Which importance score picks the best cubic operators

Example 1: disilane with its H3–Si1–Si2–H6 dihedral at 120°, in 6-31G

Disilane (H₆Si₂, SMILES [SiH3][SiH3], with its heavy atoms numbered from the left), turned about its Si1–Si2 bond so that the dihedral H3–Si1–Si2–H6 is 120° (from 60°). Its nuclei are fixed at these points, in Å:
Si1 0 1.153 0
Si2 0 −1.153 0
H3 −1.173 1.714 −0.677
H4 0 1.714 1.354
H5 1.173 1.714 −0.677
H6 1.173 −1.714 −0.677
H7 −1.173 −1.714 −0.677
H8 0 −1.714 1.354
We keep 14 electrons in 28 localized RHF/6-31G orbitals, and freeze 20 core electrons. Filled in Hartree–Fock: 1 = σ(Si1–Si2), 2 = σ(Si1–H3), 3 = σ(Si1–H4), 4 = σ(Si1–H5), 5 = σ(Si2–H6), 6 = σ(Si2–H7), 7 = σ(Si2–H8). Empty: 8 = σ*(Si1–Si2), 9 = σ*(Si1–H3), 10 = σ*(Si1–H4), 11 = σ*(Si1–H5), 12 = σ*(Si2–H6), 13 = σ*(Si2–H7), 14 = σ*(Si2–H8). Outer (empty, and beyond the valence shells): 15–18 = s, px, py, pz on Si1; 19–22 = s, px, py, pz on Si2; 23 = s on H3; 24 = s on H4; 25 = s on H5; 26 = s on H6; 27 = s on H7; 28 = s on H8.

H is the Hamiltonian in these orbitals, defined by its integrals rounded to doubles, and E₀ is its lowest singlet energy, in this finite basis and not the continuum. Energies are in millihartree, measured from the Hartree–Fock energy, rounded to −581.21041 hartree. Hartree–Fock means the solution that our iterations reach, which need not be the lowest. Bounds are proved, rounding errors included, and other numbers are only computed. The bounds are rounded outwards, and the windows between them come from the printed numbers. A solve can stop short of its optimum, usually by under 0.1 millihartree, so two solves of the same program can differ slightly.

A lower bound L comes from a semidefinite program that writes H − L as a sum of squares, plus terms that vanish at this electron number and spin. The P, Q and G conditions supply the squares O†O in which O is a sum of terms a_p a_q (P), of terms a†_p a†_q (Q), or of terms a†_p a_q and a constant (G). The T2′ condition supplies (C + u)†(C + u) + (C + v)(C + v)†, whose three-body parts cancel. Here C is a sum of cubic terms a†_p a_q a_r, and u and v are sums of single annihilators. We use the doublet part of T2′, in which C has spin ½ and is a sum of terms E_pq a_r, where E_pq = a†_p↑ a_q↑ + a†_p↓ a_q↓. The dual program minimizes the energy over one- and two-electron density matrices that give the vanishing terms a zero mean and no allowed square a negative one. No real state need have these relaxed density matrices. A square's mean is a quadratic form in its coefficients, so each condition says that this form's matrix has no negative eigenvalue. To write it, we normal-order the terms with respect to Hartree–Fock, and count distinct products of spin-orbital operators as orthonormal.

An upper bound comes from a trial state, for which we try two or more choices of orbitals and starting point, suggested by a rough solve with T2′, and keep the most promising. Apart from the bound, we compute the state's second-order perturbation correction, from a random sample of its terms if there are too many to sum.

A selected-CI trial state of about 1.5 million determinants in localized orbitals gives E₀ ≤ −152.4, and second-order perturbation theory would lower its energy by 0.69. P, Q and G give E₀ ≥ −202.5, so the window between the bounds is 50.1 wide.

The whole T2′ matrix has rows for 28³ = 21952 index triples pqr. It gives E₀ ≥ −154.5, a window of 2.1. We now start from no triples, and add them in batches. In each round every score below proposes the remaining triples that it ranks highest, we solve with each proposal, and we keep the one that gains most. The batches' sizes are drawn at random, first as 2% to 4% of all triples and then as 45% to 90% of those that we have, and rounded to one figure. We stop once we have 97% of the whole matrix's gain, or when the next batch, before rounding, would take us past 70% of its triples. The triples pqr and prq go together, with the larger of their scores. We work out the scores with energies in hartree, and add 10⁻⁷ d_p d_q d_r to break ties. Here d_p is how far the trial state's occupation of p lies from Hartree–Fock's, and Γ_ps,qr = Σ_στ ⟨a†_pσ a†_sτ a_rτ a_qσ⟩ is the two-electron density matrix.
- least change: the least of d_p, d_q and d_r.
- median change: the median of d_p, d_q and d_r.
- exchange: the exchange integral (pq|qp) times d_r.
- relaxed Γ: the sum of Γ_ps,qr² over s in the present relaxed density matrices, for p and s different from q and r.
- discrepancy: the sum over s of the squared difference between the present relaxed Γ_ps,qr and the trial state's.
- eigenvectors: the squared coefficient of the triple in the ten lowest eigenvectors of the whole T2′ matrix at the present relaxed density matrices, each weighted by the size of its eigenvalue, and averaged over pqr and prq.
- random: a random number.

In order of the orbitals, d = 0.033, 0.032, 0.032, 0.032, 0.032, 0.032, 0.032, 0.025, 0.026, 0.026, 0.026, 0.026, 0.026, 0.026, 0.002, 0.004, 0.004, 0.004, 0.002, 0.004, 0.004, 0.004, 0.003, 0.003, 0.003, 0.003, 0.003, 0.003.

Before trying a change, we find the lowest and the fifth-lowest eigenvalue of the enlarged T2′ matrix at the present relaxed density matrices, in thousandths. A negative eigenvalue is a violation, and any above −0.05 is shown as 0. For each proposal we also give its two highest triples, and its commonest patterns. A pattern such as e†ff says that p is an empty valence orbital and q and r are filled, and o is outer.

Round 1, with a batch of at most 500 triples.
score | highest triples | patterns | lowest eigenvalue | fifth
least change | (1,1,1) (1,2,1) | f†ff 69%, f†fe 20% | −9.9 | −2.9
median change | (1,1,1) (1,2,1) | f†ff 27%, f†fe 25%, f†fo 24% | −6.1 | −2.6
exchange | (7,7,1) (3,3,1) | f†ff 18%, f†fe 18%, e†fe 17% | −3.0 | −1.6
relaxed Γ | (12,5,5) (11,4,4) | f†ee 39%, e†ff 35%, f†eo 14% | −20.0 | −12.7
discrepancy | (8,7,6) (8,7,5) | e†ff 40%, f†ee 35%, f†ff 17% | −24.5 | −15.9
eigenvectors | (6,6,6) (2,2,2) | e†fe 27%, f†ff 23%, f†fe 21% | −19.6 | −11.7
random | (19,26,25) (20,21,8) | o†eo 15%, o†oo 13%, o†fo 11% | 0 | 0
Gains (here and below, from the unrounded bounds), largest first: relaxed Γ 12.4, discrepancy 11.4, eigenvectors 7.0, median change 0.82, least change 0.71, exchange 0.60, random 0.00.
The best proposal makes 500 triples and gives E₀ ≥ −190.1, a window of 37.7.

Round 2, with a batch of at most 200 triples.
score | highest triples | patterns | lowest eigenvalue | fifth
least change | (1,1,1) (1,2,1) | f†ff 100% | −6.0 | −3.9
median change | (1,1,1) (1,2,1) | f†ff 34%, f†fe 28%, f†fo 25% | −6.0 | −4.9
exchange | (7,7,1) (3,3,1) | o†fo 42%, f†ff 40%, e†fe 18% | −6.0 | −5.1
relaxed Γ | (1,17,9) (1,17,11) | e†ff 57%, o†ff 17%, f†eo 16% | −4.3 | −2.6
discrepancy | (1,4,1) (1,6,1) | e†ff 45%, f†ff 43%, f†fe 12% | −5.6 | −4.9
eigenvectors | (7,7,7) (3,3,3) | f†ff 46%, f†fe 25%, e†ee 18% | −8.8 | −7.5
random | (11,20,14) (8,15,4) | o†eo 13%, o†oo 12%, o†fo 12% | −1.7 | −0.4
Gains, largest first: eigenvectors 7.2, discrepancy 4.1, median change 3.8, relaxed Γ 3.5, exchange 3.4, least change 2.7, random 0.36.
The best proposal makes 699 triples and gives E₀ ≥ −182.8, a window of 30.4.

Round 3, with a batch of at most 600 triples.
score | highest triples | patterns | lowest eigenvalue | fifth
least change | (2,1,1) (1,2,2) | f†ff 42%, f†fe 37% | −5.3 | −3.7
median change | (2,1,1) (6,1,1) | f†fo 42%, o†ff 19%, f†ff 18% | −3.2 | −2.5
exchange | (25,25,1) (27,27,1) | o†fo 33%, o†eo 33%, e†fe 13% | −3.8 | −2.3
relaxed Γ | (1,21,13) (1,17,9) | f†eo 32%, o†ff 25%, e†ff 20% | −4.1 | −3.3
discrepancy | (10,7,4) (14,6,3) | e†ff 25%, o†ff 25%, f†eo 21% | −5.0 | −3.1
eigenvectors | (2,6,5) (6,4,2) | e†fe 31%, f†fe 30%, f†ff 29% | −6.1 | −5.8
random | (28,28,13) (13,27,21) | o†eo 14%, o†fo 13% | −1.4 | −0.9
Gains, largest first: relaxed Γ 8.4, discrepancy 6.6, eigenvectors 4.2, exchange 3.8, least change 3.3, median change 3.3, random 1.3.
The best proposal makes 1299 triples and gives E₀ ≥ −174.4, a window of 22.0.

Round 4, with a batch of at most 1000 triples.
score | highest triples | patterns | lowest eigenvalue | fifth
least change | (2,1,1) (1,2,2) | f†fe 41%, f†ff 25%, e†fe 22% | −5.6 | −4.9
median change | (2,1,1) (6,1,1) | f†fo 45%, f†ff 20%, f†fe 19% | −4.1 | −3.1
exchange | (25,25,1) (27,27,1) | o†fo 20%, o†eo 20%, e†fe 15% | −4.3 | −2.9
relaxed Γ | (13,7,3) (9,7,3) | f†eo 36%, o†ff 28%, f†oo 20% | −3.3 | −2.5
discrepancy | (13,7,3) (9,7,3) | o†ff 34%, f†eo 21%, f†oo 11% | −3.6 | −2.9
eigenvectors | (5,4,3) (4,7,5) | f†fe 30%, e†fe 30%, f†ff 23% | −7.0 | −6.0
random | (11,15,7) (19,7,4) | o†fo 15%, o†eo 15%, o†oo 13% | −1.5 | −1.1
Gains, largest first: eigenvectors 6.6, relaxed Γ 6.0, exchange 5.6, discrepancy 5.2, least change 4.1, median change 3.5, random 1.4.
The best proposal makes 2299 triples and gives E₀ ≥ −167.8, a window of 15.4.

Round 5, with a batch of at most 1000 triples.
score | highest triples | patterns | lowest eigenvalue | fifth
least change | (5,2,2) (2,5,5) | e†fe 37%, f†fe 33%, e†ee 15% | −1.3 | −0.8
median change | (1,20,1) (20,1,1) | f†fo 60%, o†ff 21%, f†fe 15% | −0.9 | −0.7
exchange | (25,25,1) (27,27,1) | o†fo 20%, o†eo 18%, f†fo 16% | −1.4 | −1.1
relaxed Γ | (13,7,3) (9,7,3) | f†eo 41%, o†ff 29%, f†oo 20% | −2.7 | −1.3
discrepancy | (13,7,3) (9,7,3) | o†ff 38%, f†eo 26%, f†oo 19% | −1.4 | −1.2
eigenvectors | (17,8,8) (21,8,8) | e†fo 30%, o†fo 24%, o†ee 11% | −2.0 | −1.6
random | (10,24,4) (4,23,20) | o†eo 16%, o†oo 16%, o†fo 14% | −0.7 | −0.5
Gains, largest first: relaxed Γ 5.1, discrepancy 4.0, eigenvectors 3.3, exchange 3.2, median change 2.4, least change 1.6, random 1.0.
The best proposal makes 3299 triples and gives E₀ ≥ −162.7, a window of 10.3.

Round 6, with a batch of at most 3000 triples.
score | highest triples | patterns | lowest eigenvalue | fifth
least change | (5,2,2) (2,5,5) | f†fo 13%, e†fe 12%, e†fo 12% | −1.8 | −1.4
median change | (1,20,1) (1,16,1) | f†fo 46%, f†fe 11% | −1.3 | −0.9
exchange | (25,25,1) (27,27,1) | o†fo 14%, o†oo 12%, f†fo 12% | −1.8 | −1.5
relaxed Γ | (25,7,3) (26,7,3) | f†oo 29%, f†eo 23%, o†fe 10% | −1.9 | −1.2
discrepancy | (25,7,3) (26,7,3) | f†fo 24%, f†oo 19%, f†eo 17% | −1.6 | −1.3
eigenvectors | (21,8,8) (17,8,8) | o†fo 22%, e†fo 20%, o†eo 14% | −2.5 | −2.0
random | (23,27,2) (14,19,7) | o†eo 15%, o†oo 14%, o†fo 14% | −1.2 | −0.9
Gains, largest first: eigenvectors 5.5, exchange 4.9, relaxed Γ 3.9, discrepancy 3.3, least change 2.6, median change 2.3, random 2.1.
The best proposal makes 6298 triples and gives E₀ ≥ −157.2, a window of 4.8.

Round 7, with a batch of at most 3000 triples.
score | highest triples | patterns | lowest eigenvalue | fifth
least change | (5,2,2) (2,5,5) | f†fo 16%, e†eo 13%, o†fe 12% | −0.5 | −0.4
median change | (1,20,1) (1,16,1) | f†fo 43%, o†fe 12%, f†fe 10% | −0.5 | −0.3
exchange | (28,28,7) (24,24,3) | f†fo 17%, o†eo 13%, o†fe 12% | −0.6 | −0.4
relaxed Γ | (25,6,2) (26,6,2) | f†oo 34%, f†eo 23%, f†fo 11% | −0.6 | −0.4
discrepancy | (25,6,2) (26,6,2) | f†oo 26%, f†eo 21%, f†fo 15% | −0.6 | −0.4
eigenvectors | (16,25,7) (20,26,3) | o†fo 25%, e†fo 22%, o†eo 19% | −0.6 | −0.6
random | (8,19,2) (17,27,22) | o†oo 17%, o†eo 16%, o†fo 13% | −0.3 | −0.2
Gains, largest first: relaxed Γ 1.7, discrepancy 1.5, exchange 1.4, eigenvectors 1.2, least change 1.1, median change 1.0, random 0.66.
The best proposal makes 9298 triples and gives E₀ ≥ −155.6, a window of 3.2.

So 42% of the triples gain 46.9 of the possible 48.0, or 98%.

Example 2: [F···H···OOH]⁻ with H1 1.63 Å from F and 1.01 Å from O3 (singlet), in 6-31G

The definitions and methods carry over from above, with every symbol now referring to this example.

The reacting complex [F···H···OOH]⁻, with H1 1.63 Å from F and 1.01 Å from O3, in a straight line. Its nuclei are fixed at these points, in Å:
H1 0.387 −0.342 0
F −0.043 −1.914 0
O3 0.653 0.633 0
O4 −0.609 1.286 0
H5 −0.354 2.217 0
We keep 22 electrons in 28 localized RHF/6-31G orbitals, and freeze 6 core electrons. Filled in Hartree–Fock: 1 = σ(H1–O3), 2 = s(F), 3 = p(F), 4 = pz(F), 5 = p′(F), 6 = sp(O3), 7 = pz(O3), 8 = σ(O3–O4), 9 = sp(O4), 10 = pz(O4), 11 = σ(O4–H5). Empty: 12 = σ*(H1–O3), 13 = σ*(O3–O4), 14 = σ*(O4–H5). Outer (empty, and beyond the valence shells): 15 = s on H1; 16–19 = s, px, py, pz on F; 20–23 = s, px, py, pz on O3; 24–27 = s, px, py, pz on O4; 28 = s on H5.

Energies are in millihartree, measured from the Hartree–Fock energy, rounded to −250.12614 hartree.

A selected-CI trial state of about 1 million determinants in localized orbitals gives E₀ ≤ −391.9, and second-order perturbation theory would lower its energy by 2.4. P, Q and G give E₀ ≥ −467.4, so the window between the bounds is 75.5 wide.

The whole T2′ matrix has rows for 28³ = 21952 index triples pqr. It gives E₀ ≥ −396.3, a window of 4.4. We now start from no triples, and add them in batches.
- product: d_p d_q d_r.
- integrals: the sum of (pq|sr)² over s ≠ r.
- trial Γ: the sum of Γ_ps,qr² over s in the trial state, for p and s different from q and r.
- weighted eigenvectors: the triple's diagonal element in the whole T2′ matrix at the present relaxed density matrices, times its squared coefficient in the ten lowest eigenvectors, each weighted by the size of its eigenvalue, and averaged over pqr and prq.

In order of the orbitals, d = 0.022, 0.010, 0.025, 0.016, 0.016, 0.020, 0.020, 0.062, 0.020, 0.020, 0.028, 0.029, 0.067, 0.027, 0.003, 0.009, 0.016, 0.013, 0.016, 0.007, 0.008, 0.007, 0.018, 0.007, 0.008, 0.005, 0.018, 0.002.

Round 1, with a batch of at most 600 triples.
score | highest triples | patterns | lowest eigenvalue | fifth
product | (13,13,13) (8,13,13) | f†fe 25%, e†fe 17%, f†ff 13% | −3.8 | −1.5
exchange | (6,13,6) (9,13,9) | f†ff 34%, o†fo 18%, o†eo 14% | −4.3 | −2.2
integrals | (8,13,13) (13,13,8) | f†fo 22%, o†fo 17%, f†ff 15% | −5.0 | −2.7
trial Γ | (8,13,13) (13,8,8) | o†ff 25%, f†oo 23%, f†eo 20% | −9.4 | −3.3
discrepancy | (3,5,3) (2,13,2) | f†ff 34%, e†ff 20%, f†fe 15% | −8.0 | −3.8
weighted eigenvectors | (8,13,13) (13,8,8) | f†eo 23%, o†ff 17%, f†oo 16% | −17.0 | −9.5
random | (11,28,1) (5,14,12) | f†fo 19%, o†fo 16%, f†oo 13% | 0 | 0
Gains (here and below, from the unrounded bounds), largest first: weighted eigenvectors 17.3, trial Γ 14.3, integrals 5.8, discrepancy 3.0, exchange 0.75, product 0.21, random 0.01.
The best proposal makes 600 triples and gives E₀ ≥ −450.1, a window of 58.2.

Round 2, with a batch of at most 400 triples.
score | highest triples | patterns | lowest eigenvalue | fifth
product | (12,13,8) (13,12,8) | f†fe 27%, e†fe 20%, f†ff 17% | −2.5 | −1.8
exchange | (6,13,6) (9,13,9) | f†ff 36%, o†fo 21%, o†eo 17% | −5.6 | −3.5
integrals | (2,3,2) (6,13,6) | f†fo 27%, o†fo 20%, f†ff 16% | −3.7 | −2.4
trial Γ | (19,5,4) (4,19,17) | o†ff 27%, f†oo 17% | −3.2 | −2.1
discrepancy | (2,13,2) (11,13,11) | f†ff 41%, f†fe 24%, e†ff 18% | −5.0 | −3.3
weighted eigenvectors | (23,7,7) (10,13,13) | f†ff 23%, f†eo 19%, f†oo 12% | −6.8 | −5.0
random | (28,12,1) (2,22,2) | o†fo 23%, f†fo 20%, o†oo 11% | −0.9 | −0.6
Gains, largest first: trial Γ 11.4, weighted eigenvectors 10.9, integrals 10.0, discrepancy 5.7, exchange 5.6, product 2.9, random 0.98.
The best proposal makes 999 triples and gives E₀ ≥ −438.7, a window of 46.8.

Round 3, with a batch of at most 700 triples.
score | highest triples | patterns | lowest eigenvalue | fifth
product | (12,13,8) (14,13,13) | f†fe 23%, f†ff 19%, e†fe 13% | −4.2 | −2.4
exchange | (6,13,6) (9,13,9) | o†fo 27%, f†ff 24%, f†fo 15% | −5.3 | −4.6
integrals | (2,3,2) (6,13,6) | f†fo 23%, o†fo 19%, o†oo 17% | −4.1 | −3.2
trial Γ | (10,27,21) (3,15,15) | o†ff 29%, f†oo 23%, f†eo 19% | −3.1 | −1.7
discrepancy | (11,13,11) (2,13,2) | f†ff 25%, f†fe 18%, o†ff 17% | −5.0 | −3.9
weighted eigenvectors | (13,27,13) (13,23,13) | f†ff 21%, f†oo 16%, f†eo 14% | −7.5 | −6.3
random | (15,27,14) (22,27,12) | f†fo 20%, o†oo 16%, o†fo 15% | −1.3 | −1.0
Gains, largest first: integrals 17.3, weighted eigenvectors 14.5, trial Γ 11.7, discrepancy 11.6, exchange 10.4, product 4.7, random 2.4.
The best proposal makes 1698 triples and gives E₀ ≥ −421.4, a window of 29.5.

Round 4, with a batch of at most 1000 triples.
score | highest triples | patterns | lowest eigenvalue | fifth
product | (12,13,8) (14,13,13) | f†fe 23%, f†ff 19% | −3.2 | −2.2
exchange | (2,13,2) (2,8,2) | o†fo 22%, o†oo 17%, f†ff 16% | −4.0 | −2.1
integrals | (20,12,6) (24,26,26) | o†fo 17%, f†fo 16%, o†oo 14% | −3.7 | −2.5
trial Γ | (10,27,21) (3,15,15) | o†ff 27%, f†oo 27%, f†eo 18% | −2.6 | −1.7
discrepancy | (7,7,5) (10,10,5) | o†ff 27%, e†ff 14%, f†oo 14% | −4.0 | −2.6
weighted eigenvectors | (27,13,13) (23,13,13) | f†oo 20%, f†ff 19%, f†eo 16% | −6.3 | −4.6
random | (19,20,18) (17,25,22) | o†fo 24%, f†fo 17%, o†oo 12% | −1.1 | −0.7
Gains, largest first: trial Γ 12.9, weighted eigenvectors 10.8, integrals 9.3, discrepancy 9.2, product 5.3, exchange 3.6, random 2.1.
The best proposal makes 2697 triples and gives E₀ ≥ −408.5, a window of 16.6.

Round 5, with a batch of at most 2000 triples.
score | highest triples | patterns | lowest eigenvalue | fifth
product | (12,13,8) (11,13,8) | f†fe 18%, f†ff 16%, f†fo 10% | −3.5 | −2.4
exchange | (2,13,2) (2,8,2) | o†fo 19%, f†fo 16%, f†ff 16% | −4.3 | −3.0
integrals | (24,26,26) (21,20,6) | o†fo 19%, o†oo 19%, f†fo 14% | −4.3 | −3.4
trial Γ | (12,18,2) (11,9,9) | f†oo 23%, f†fo 15%, o†ff 15% | −2.6 | −1.9
discrepancy | (10,10,5) (7,7,5) | o†ff 28%, f†oo 20%, f†ff 11% | −3.7 | −2.7
weighted eigenvectors | (6,11,6) (11,11,6) | f†ff 22%, f†fo 15%, f†fe 13% | −6.0 | −4.5
random | (23,20,11) (17,26,19) | o†fo 20%, f†fo 16%, o†oo 12% | −1.7 | −1.2
Gains, largest first: integrals 7.5, weighted eigenvectors 6.8, trial Γ 6.7, exchange 4.9, product 4.4, discrepancy 4.3, random 2.0.
The best proposal makes 4697 triples and gives E₀ ≥ −401.0, a window of 9.1.

Round 6, with a batch of at most 4000 triples.
score | highest triples | patterns | lowest eigenvalue | fifth
product | (3,13,8) (3,8,8) | f†fo 17%, f†ff 17%, f†fe 12% | −1.6 | −1.3
exchange | (2,7,2) (4,7,4) | f†fo 19%, o†fo 19%, f†ff 11% | −1.6 | −1.1
integrals | (4,15,2) (8,20,10) | o†fo 23%, o†oo 16%, f†fo 15% | −1.4 | −0.9
trial Γ | (3,22,21) (8,28,21) | f†oo 23%, o†ff 17%, f†fo 14% | −1.3 | −1.0
discrepancy | (23,8,4) (4,23,13) | f†oo 30%, o†ff 25%, f†eo 12% | −1.4 | −1.1
weighted eigenvectors | (7,7,4) (23,23,19) | f†fo 18%, f†ff 16% | −2.3 | −1.8
random | (22,17,13) (26,18,9) | o†fo 22%, f†fo 18%, o†oo 12% | −0.7 | −0.6
Gains, largest first: trial Γ 3.7, discrepancy 3.0, weighted eigenvectors 3.0, integrals 2.8, product 2.2, exchange 2.2, random 1.6.
The best proposal makes 8697 triples and gives E₀ ≥ −397.3, a window of 5.4.

So 40% of the triples gain 70.1 of the possible 71.1, or 99%.

Example 3: ozone with its O2–O3 bond stretched to 2.70 Å, in 6-31G

The definitions and methods carry over from above, with every symbol now referring to this example.

Ozone (O₃, SMILES O=[O+][O-], with its heavy atoms numbered from the left), with its O2–O3 bond stretched from 1.24 to 2.70 Å. Its nuclei are fixed at these points, in Å:
O1 0.042 −1.496 0
O2 −0.629 −0.457 0
O3 0.587 1.953 0
We keep 18 electrons in 24 localized RHF/6-31G orbitals, and freeze 6 core electrons. Filled in Hartree–Fock: 1 = s(O1), 2 = p(O1), 3 = σ(O1–O2), 4 = πz(O1–O2), 5 = s(O2), 6 = p(O2), 7 = s(O3), 8 = pz(O3), 9 = p(O3). Empty: 10 = σ*(O1–O2), 11 = πz*(O1–O2), 12 = p′(O3). Outer (empty, and beyond the valence shells): 13–16 = s, px, py, pz on O1; 17–20 = s, px, py, pz on O2; 21–24 = s, px, py, pz on O3.

Energies are in millihartree, measured from the Hartree–Fock energy, rounded to −224.11733 hartree.

A selected-CI trial state of about 1 million determinants in localized orbitals gives E₀ ≤ −506.0, and second-order perturbation theory would lower its energy by 3.4. P, Q and G give E₀ ≥ −612.4, so the window between the bounds is 106.4 wide.

The whole T2′ matrix has rows for 24³ = 13824 index triples pqr. It gives E₀ ≥ −520.7, a window of 14.7. We now start from no triples, and add them in batches.
- product: d_p d_q d_r.
- occupied annihilators: how many of q and r are occupied in Hartree–Fock.
- integrals: the sum of (pq|sr)² over s ≠ r.
- relaxed Γ: the sum of Γ_ps,qr² over s in the present relaxed density matrices, for p and s different from q and r.
- trial Γ: the sum of Γ_ps,qr² over s in the trial state, for p and s different from q and r.
- weighted eigenvectors: the triple's diagonal element in the whole T2′ matrix at the present relaxed density matrices, times its squared coefficient in the ten lowest eigenvectors, each weighted by the size of its eigenvalue, and averaged over pqr and prq.

In order of the orbitals, d = 0.019, 0.502, 0.043, 0.051, 0.019, 0.515, 0.011, 1.005, 1.005, 0.054, 1.026, 1.976, 0.008, 0.010, 0.007, 0.012, 0.009, 0.010, 0.007, 0.012, 0.009, 0.008, 0.014, 0.006.

Round 1, with a batch of at most 400 triples.
score | highest triples | patterns | lowest eigenvalue | fifth
product | (12,12,12) (11,12,12) | f†fe 29%, f†ff 21%, e†fe 19% | −28.5 | −15.7
occupied annihilators | (12,9,9) (12,9,8) | f†ff 61%, e†ff 31% | −3.1 | 0
integrals | (1,11,1) (5,11,5) | f†fo 18%, f†ff 16%, o†fo 15% | −17.4 | −3.1
relaxed Γ | (3,10,10) (10,3,3) | o†ff 23%, f†oo 20%, f†fe 12% | −11.2 | −3.2
trial Γ | (3,10,10) (10,3,3) | f†oo 23%, o†ff 22%, f†eo 11% | −10.5 | −3.2
weighted eigenvectors | (11,11,6) (11,11,2) | f†ff 21%, f†fe 17%, e†ff 15% | −39.1 | −22.7
random | (21,21,6) (19,16,14) | f†fo 16%, o†fo 14%, o†oo 13% | 0 | 0
Gains (here and below, from the unrounded bounds), largest first: relaxed Γ 7.2, weighted eigenvectors 7.0, trial Γ 6.4, integrals 4.0, product 0.30, occupied annihilators 0.00, random 0.00.
The best proposal makes 400 triples and gives E₀ ≥ −605.3, a window of 99.3.

Round 2, with a batch of at most 300 triples.
score | highest triples | patterns | lowest eigenvalue | fifth
product | (12,12,12) (11,12,12) | f†fe 25%, e†fe 22%, f†ff 22% | −31.0 | −17.8
occupied annihilators | (12,9,9) (12,9,8) | f†ff 61%, e†ff 35% | −14.6 | −5.1
integrals | (1,11,1) (5,11,5) | f†fo 23%, f†ff 21%, o†fo 13% | −19.3 | −6.0
relaxed Γ | (12,8,2) (2,12,11) | o†ff 17%, f†fo 16%, f†oo 14% | −6.7 | −5.1
trial Γ | (21,7,7) (7,21,21) | f†fo 20%, o†ff 17%, f†eo 15% | −5.9 | −3.7
weighted eigenvectors | (11,11,6) (11,11,4) | f†ff 24%, e†fe 16%, f†fe 15% | −33.9 | −20.3
random | (2,17,14) (18,24,15) | f†fo 19%, o†fo 13%, o†oo 11% | −1.8 | −1.1
Gains, largest first: integrals 19.8, weighted eigenvectors 15.6, relaxed Γ 13.7, trial Γ 9.4, product 8.0, occupied annihilators 6.6, random 0.95.
The best proposal makes 699 triples and gives E₀ ≥ −585.5, a window of 79.5.

Round 3, with a batch of at most 600 triples.
score | highest triples | patterns | lowest eigenvalue | fifth
product | (11,12,12) (12,12,11) | f†fe 23%, f†ff 20%, e†fe 14% | −33.3 | −16.5
occupied annihilators | (12,9,9) (12,9,8) | f†ff 46%, o†ff 30%, e†ff 23% | −10.9 | −4.5
integrals | (10,10,5) (10,10,1) | o†fo 23%, f†fo 16%, o†oo 14% | −11.7 | −6.4
relaxed Γ | (12,8,2) (2,12,11) | f†eo 17%, o†ff 16%, f†oo 13% | −13.3 | −8.6
trial Γ | (21,7,7) (7,21,21) | o†ff 19%, f†fo 19%, f†oo 16% | −9.4 | −4.9
weighted eigenvectors | (11,11,6) (11,11,2) | f†ff 14%, f†eo 13%, f†fo 13% | −38.5 | −21.8
random | (17,18,16) (6,19,4) | o†fo 21%, f†fo 15%, o†oo 12% | −4.4 | −1.2
Gains, largest first: integrals 28.5, relaxed Γ 25.9, trial Γ 23.2, weighted eigenvectors 21.2, occupied annihilators 8.9, product 6.8, random 3.1.
The best proposal makes 1298 triples and gives E₀ ≥ −557.0, a window of 51.0.

Round 4, with a batch of at most 700 triples.
score | highest triples | patterns | lowest eigenvalue | fifth
product | (11,12,12) (12,12,11) | f†fe 24%, f†ff 21%, e†ff 13% | −28.9 | −13.1
occupied annihilators | (12,9,9) (12,9,8) | f†ff 48%, o†ff 28%, e†ff 24% | −17.7 | −5.6
integrals | (10,15,1) (15,10,1) | f†fo 18%, o†oo 15%, o†fo 14% | −15.2 | −3.5
relaxed Γ | (12,8,2) (2,12,11) | o†ff 21%, f†oo 15%, f†eo 13% | −11.4 | −6.8
trial Γ | (22,12,7) (12,22,21) | f†oo 26%, o†ff 21%, f†fo 19% | −7.1 | −3.5
weighted eigenvectors | (12,12,2) (12,12,6) | f†ff 17%, f†fe 16%, f†fo 12% | −31.2 | −15.9
random | (10,23,8) (9,7,6) | o†fo 21%, f†fo 14%, o†oo 12% | −3.9 | −1.4
Gains, largest first: relaxed Γ 18.1, trial Γ 15.9, integrals 14.8, weighted eigenvectors 10.7, occupied annihilators 6.6, product 5.4, random 2.4.
The best proposal makes 1997 triples and gives E₀ ≥ −538.9, a window of 32.9.

Round 5, with a batch of at most 1000 triples.
score | highest triples | patterns | lowest eigenvalue | fifth
product | (11,12,12) (12,12,11) | f†ff 18%, f†fe 14%, e†fo 12% | −16.6 | −7.6
occupied annihilators | (9,8,8) (11,9,6) | f†ff 46%, o†ff 42%, e†ff 12% | −10.7 | −3.4
integrals | (10,15,1) (15,10,1) | o†oo 19%, f†fo 17%, o†fo 16% | −13.9 | −6.9
relaxed Γ | (20,6,6) (6,20,11) | f†oo 21%, o†ff 16%, o†fe 13% | −6.7 | −3.1
trial Γ | (12,21,21) (24,8,6) | f†oo 22%, f†fo 17%, f†eo 11% | −3.1 | −2.0
weighted eigenvectors | (12,12,2) (12,12,6) | f†ff 20%, f†fo 19%, f†fe 11% | −18.9 | −9.2
random | (11,21,8) (9,24,8) | o†fo 23%, f†fo 15%, o†oo 15% | −6.8 | −1.7
Gains, largest first: integrals 9.1, trial Γ 7.5, weighted eigenvectors 7.5, relaxed Γ 6.6, product 4.6, occupied annihilators 4.3, random 2.7.
The best proposal makes 2997 triples and gives E₀ ≥ −529.9, a window of 23.9.

Round 6, with a batch of at most 2000 triples.
score | highest triples | patterns | lowest eigenvalue | fifth
product | (11,12,12) (12,11,11) | f†fo 16%, f†ff 14%, e†fo 12% | −5.8 | −3.5
occupied annihilators | (11,9,6) (6,9,9) | o†ff 36%, f†ff 25% | −5.1 | −2.9
integrals | (12,13,12) (9,9,4) | o†fo 24%, o†oo 17%, f†fo 13% | −2.3 | −1.6
relaxed Γ | (12,24,11) (20,12,11) | f†oo 22%, o†ff 18%, f†fo 11% | −4.7 | −2.9
trial Γ | (24,8,6) (6,24,2) | f†oo 18%, f†fo 14%, o†ff 12% | −2.7 | −2.1
weighted eigenvectors | (11,24,11) (12,12,2) | f†fo 21%, f†ff 14%, e†fo 10% | −6.3 | −4.3
random | (23,18,3) (23,21,10) | o†fo 18%, f†fo 14%, o†oo 14% | −1.7 | −1.2
Gains, largest first: relaxed Γ 6.0, trial Γ 5.7, integrals 5.4, weighted eigenvectors 5.3, occupied annihilators 4.4, product 3.8, random 2.1.
The best proposal makes 4996 triples and gives E₀ ≥ −523.8, a window of 17.8.

Round 7, with a batch of at most 4000 triples.
score | highest triples | patterns | lowest eigenvalue | fifth
product | (11,12,12) (11,12,9) | f†fo 21%, o†fo 14%, o†eo 11% | −2.1 | −1.9
occupied annihilators | (9,9,2) (2,9,8) | o†fo 29%, f†fo 28%, e†fo 11% | −1.9 | −1.7
integrals | (12,13,12) (9,9,4) | o†fo 28%, o†oo 19%, f†fo 11% | −2.2 | −1.6
relaxed Γ | (2,24,16) (16,12,2) | o†fo 21%, f†fo 18%, f†oo 11% | −2.3 | −1.6
trial Γ | (17,12,12) (12,23,17) | o†fo 25%, f†fo 17% | −1.9 | −1.3
weighted eigenvectors | (11,24,11) (12,12,2) | o†fo 23%, f†fo 19%, o†eo 10% | −2.7 | −2.1
random | (20,14,1) (24,23,19) | o†fo 27%, f†fo 16%, o†oo 15% | −1.4 | −1.0
Gains, largest first: weighted eigenvectors 2.5, integrals 2.5, trial Γ 2.3, relaxed Γ 2.1, product 2.0, occupied annihilators 2.0, random 1.4.
The best proposal makes 8995 triples and gives E₀ ≥ −521.3, a window of 15.3.

So 65% of the triples gain 91.1 of the possible 91.7, or 99%.